Bounds on the magnetization curve of the spin-1 Heisenberg antiferromagnet on the honeycomb lattice with centred hexagons, J = (1, 1/2)

Spins 1 sit on the infinite honeycomb lattice with centred hexagons. Its 2D cell has three sites (A1, A2, B), and A2(0,1) is A2 shifted by (0,1) cells. Each cell's nine bonds form two symmetry classes:
class 1, J₁ = 1: A1–A2, A1–A2(0,1), A1–A2(−1,1) (making a connected net)
class 2, J₂ = 1/2: A1–B, A1–B(−1,0), A1–B(−1,1), A2–B, A2–B(−1,0), A2–B(0,−1) (spokes, making a connected net)
H = Σ J Sᵢ·Sⱼ − h Σ Sᶻᵢ counts each bond once, with ħ = 1. Bound the ground-state energy per site e at every h ≥ 0, and the field h* at which all spins become polarized.

Decimal bounds and ranges are rounded outwards (lower ends down, upper ends up), the cone's coefficient of sin²θ up and its highest h down. Gaps and the trial energy's size come from the rounded bounds.

Let c₁, c₂ be the mean of ⟨S·S⟩ over each class, and m that of ⟨Sᶻ⟩, which by site letter is m = (2/3)m(A) + (1/3)m(B). Then e = c₁ + c₂ − hm. A piece with total spin T has Tᶻ ≤ T, so any rising line under its levels, plotted against T, is an operator inequality in Tᶻ. Averaged over the piece's symmetry copies, it holds for these means in any state. S₁, S₂, … are a piece's spins as listed, and a sum of spins shares its letter with its quantum number.

The bond A1–A2 has levels −2, −1, 1 at T = 0, 1, 2, so c₁ ≥ max[−2, 2m(A) − 2, 4m(A) − 3].
The bond A1–B likewise gives c₂ ≥ max[−2, m(A) + m(B) − 2, 2m(A) + 2m(B) − 3].
(a) On the triangle {A1, A2, B}, T = S₁+S₂+S₃ gives S₁·S₂ + S₁·S₃ + S₂·S₃ = (1/2)T(T+1) − 3. Its lowest level for each T is −3, −2, 0, 3 at T = 0, 1, 2, 3, and Tᶻ averages to 2m(A) + m(B). So
  c₁ + 2c₂ ≥ max[−3, 2m(A) + m(B) − 3, 4m(A) + 2m(B) − 4, 6m(A) + 3m(B) − 6].
(b) On the three-arm star {A1, A2, A2(0,1), A2(−1,1)}, K = S₂+S₃+S₄ and T = S₁+K give S₁·K = (1/2)T(T+1) − (1/2)K(K+1) − 1. Its lowest level for each T is −2, −3, −4, −1, 3 at T = 0, 1, 2, 3, 4, and Tᶻ averages to 4m(A). So
  3c₁ ≥ max[−4, 12m(A) − 10, 16m(A) − 13].
(c) On the 5-site piece {A1, A2(−1,1), B, A2, A2(0,1)}, K = S₄+S₅, L = S₃+K, M = S₂+L and T = S₁+M give 2S₁·M + S₃·K = T(T+1) − M(M+1) + (1/2)L(L+1) − (1/2)K(K+1) − 3. Its lowest level for each T is −7, −9, −9, −8, 0, 10 at T = 0, 1, 2, 3, 4, 5, and Tᶻ averages to 4m(A) + m(B). So
  6c₁ + 4c₂ ≥ max[−9, 4m(A) + m(B) − 11, 32m(A) + 8m(B) − 32, 40m(A) + 10m(B) − 40].

Minimizing e under these, with c₁ ≤ 1, c₂ ≤ 1, |m(A)| ≤ 1 and |m(B)| ≤ 1, gives a broken line:
h | optimal c₁, c₂ | optimal m(A), m(B) | e ≥
0 to 3/4 | −3/4, −9/8 | 1/2, −1 | −15/8
3/4 to 3/2 | −5/4, −3/8 | 3/8, 1/4 | −13/8 − (1/3)h
3/2 to 3 | −4/3, −1/4 | 1/3, 5/12 | −19/12 − (13/36)h
3 to 9/2 | −4/3, 1/3 | 1/3, 1 | −1 − (5/9)h
9/2 to 15/2 | −1, 1/2 | 1/2, 1 | −1/2 − (2/3)h
above 15/2 | 1, 1 | 1, 1 | 2 − h
As e is concave in h, and its slope is at least −1, only the corners need proof, each by a positive combination of the inequalities. For example:
  h = 0: e = (1/4)(c₁ + 2c₂) + (1/4)(3c₁ + 2c₂) ≥ −3/4 − 9/8 = −15/8
  h = 3: e = (1/2)(c₁ + 2c₂ − 4m(A) − 2m(B)) + (1/2)c₁ ≥ −2 − 2/3 = −8/3
  h = 15/2: e = (−m(B)) + (1/2)(c₁ − 4m(A)) + (1/2)(c₁ + 2c₂ − 6m(A) − 3m(B)) ≥ −1 − 3/2 − 3 = −11/2

Trial states give upper bounds. In the cone state the spins have azimuth 0° at A1, 150° at A2, 255° at B in every cell, and one polar angle θ. So e ≤ −1.1248 sin²θ + 2 cos²θ − h cos θ, which is least at cos θ ≈ 0.1600 h, up to 1.
State 1 has A1 down and the rest up: c₁ = −1, c₂ = 0 and m = 1/3, so e ≤ −1 − (1/3)h.
State 2 has all spins up: c₁ = 1, c₂ = 1 and m = 1, so e ≤ 2 − h.

The pieces are added one at a time below. Gaps are relative to 1.124, the size of the trial energy at h = 0. The last column is what the inequalities allow once e is at most the trial energy, before that is rounded.
h | e ≥ from bonds | with (a) | with (b) | with (c) | e ≤ | gap | m over its saturated value
0 | −4.000 | −2.500 | −2.167 | −1.875 | −1.124 (cone) | 67% | ≤ 0.52
2 | −4.000 | −2.667 | −2.334 | −2.306 | −1.666 (state 1) | 57% | ≤ 0.70
4 | −4.334 | −3.334 | −3.223 | −3.223 | −2.404 (cone) | 73% | 0.16 to 0.89
6 | −5.000 | −4.500 | −4.500 | −4.500 | −4.004 (cone) | 44% | 0.44 to 1.00

Above h = 15/2 the lower bound equals the polarized state's energy, so h* ≤ 15/2 = 7.5. The cone is lower than that state up to h = 6.249. Small tilts εu, with u = 1, −1, 0 on A1, A2, B, do better. As Σ(uᵢ − uⱼ)² is 12 and 6 by class, they change a cell's energy by ε²/2 times hΣSᵢuᵢ² − ΣJSᵢSⱼ(uᵢ − uⱼ)² = 2h − 15, which is negative for h < 15/2. So h* = 15/2 exactly.